Grand potential of free fermions on a three-dimensional net with coordination 4 and 6 at T = 1/4

The infinite net has sites A, B and C in each cell (r₁,r₂,r₃). The bonds are A–A(0,1,0), A–A(0,0,1), A–B, A–C(−1,0,0), B–B(0,0,1), B–C, C–C(0,1,0), C–C(0,0,1) and their translates, where a bare letter means cell 0. Spinless fermions hop with the one-particle matrix h, whose elements are −1 on every bond, with site energies 1 measured from the chemical potential. With Boltzmann's constant 1, bound W = 1/2 − T ln 2 − Ω, where Ω is the grand potential per site.

Bounds are rounded outwards (lower ones down, upper ones up), and the gaps between them come from the printed numbers.

Over h's eigenvalues ε, Ω = ⟨ε⟩/2 − T⟨ln 2cosh(ε/2T)⟩. So W is the mean of g(x) = (1/4) ln cosh(2√x) over the spectrum of x = h². As a sum of T ln(1 + x/ν²) over Matsubara frequencies ν, g has derivatives of alternating sign. The largest absolute row sum of h is 7, so x ≤ 49.

Summing the squares in a row of hᵏ gives the diagonal of h²ᵏ.
At A and C, h²: 7×1² = 7; h⁴: 7² + 16×2² + 8×1² = 121; h⁶: 19² + 3×18² + 2×17² + 14² + 14×6² + 30×3² + 4×2² + 8×1² = 2905; h⁸: 121² + 3×64² + 4×60² + 2×58² + 4×56² + 48² + 2×44² + 2×34² + 2×31² + 4×28² + 4×24² + 30×12² + 12×8² + 12×6² + 30×4² + 8×3² + 8×1² = 82531.
At B, h²: 5×1² = 5; h⁴: 5² + 8×2² + 8×1² = 65; h⁶: 2×14² + 13² + 2×12² + 4×6² + 24×3² + 6×2² + 8×1² = 1241; h⁸: 65² + 2×48² + 4×44² + 2×40² + 6×28² + 2×22² + 16×12² + 18×8² + 12×6² + 24×4² + 4×3² + 6×2² + 8×1² = 29789.

For k = 0, 1, …, the moments mₖ = ⟨xᵏ⟩ begin 1, 19/3, 307/3, 7051/3, 194851/3, 6004399/3, 198004867/3, 6825201143/3. The means of (49 − x)xᵏ begin 128/3, 208, 2664, 50216, 1181100, 32070228.

A Gauss, Radau or Lobatto rule replaces the spectrum by a few weighted nodes with the same moments up to order K, fixing none, one or both ends of x's range as nodes. The others are the roots of a polynomial that is orthogonal under the weight which vanishes at those ends. The rule integrates a Hermite interpolant of g, whose remainder has one sign, so rules with a node at 0 give lower bounds and the others upper bounds.
K = 1: Lobatto gives (128/147) g(0) + (19/147) g(49), so W ≥ 0.429.
   Gauss gives g(19/3), so W ≤ 1.086.
K = 2: Radau gives (560/921) g(0) + (361/921) g(307/19), so W ≥ 0.719.
   Radau gives 0.9669 g(39/8) + (35/1059) g(49) ≈ 0.900 + 0.110, so W ≤ 1.010.
K = 3: Lobatto gives 0.5393 g(0) + 0.44872 g(333/26) + 0.011964 g(49) ≈ 0 + 0.72518 + 0.03980, so W ≥ 0.764.
   Gauss, from the roots of 14x² − 383x + 993, gives 0.8407 g(2.900) + 0.15926 g(24.457) ≈ 0.5704 + 0.3662, so W ≤ 0.937.
K = 4: Radau, from the roots of 1655x² − 64063x + 420944, gives 0.4385 g(0) + 0.4875 g(8.389) + 0.07400 g(30.32) ≈ 0 + 0.6215 + 0.1909, so W ≥ 0.812.
   Radau, from the roots of 3300x² − 74458x + 156939, gives 0.7855 g(2.353) + 0.2093 g(20.21) + 0.005206 g(49) ≈ 0.4668 + 0.4342 + 0.0173, so W ≤ 0.919.
K = 5: Lobatto, from the roots of 104626x² − 3496668x + 19525117, gives 0.4019 g(0) + 0.49213 g(7.0866) + 0.1036 g(26.33) + 0.002410 g(49) ≈ 0 + 0.5698 + 0.2478 + 0.0080, so W ≥ 0.825.
   Gauss, from the roots of 138430x³ − 6848040x² + 75960053x − 105654219, gives 0.6825 g(1.620) + 0.27646 g(13.866) + 0.04103 g(33.98) ≈ 0.3171 + 0.4668 + 0.1125, so W ≤ 0.897.

Gaps are relative to the last row's midpoint, W ≈ 0.867, and some odd K are skipped.
K | W ≥ | W ≤ | gap/W
6 | 0.843 | 0.891 | 5.5%
7 | 0.849 | 0.882 | 3.8%
8 | 0.855 | 0.879 | 2.8%
10 | 0.860 | 0.873 | 1.5%
12 | 0.8634 | 0.8699 | 0.75%
14 | 0.8648 | 0.8684 | 0.42%
These rules and 14 exact moments took 0.4 s. The high-temperature series begins 19/6 − 307/9 + 112816/135 − 26499736/945 ≈ −27237, with growing terms. At K = 8, knowing only x ≤ 98 gives W ≤ 0.881, and having no ceiling W ≤ 0.882, which multiply the gap by 1.1 and 1.1.

Now reverse the hopping's sign on the A–A(0,1,0) bonds.
At A and C, h²: 7×1² = 7; h⁴: 7² + 14×2² + 8×1² = 113; h⁶: 19² + 2×18² + 2×15² + 2×14² + 8×6² + 28×3² + 10×1² = 2401.
At B, h²: 5×1² = 5; h⁴: 5² + 8×2² + 8×1² = 65; h⁶: 2×14² + 13² + 2×12² + 4×6² + 24×3² + 8×1² = 1217.
The moments become 1, 19/3, 97, 6019/3, 143107/3, 1219773, …, first differing at m₂. With the same K for both models, it takes K = 12 to prove that this lowers Ω, by W ≥ 0.8701 against the old bound, W ≤ 0.8699.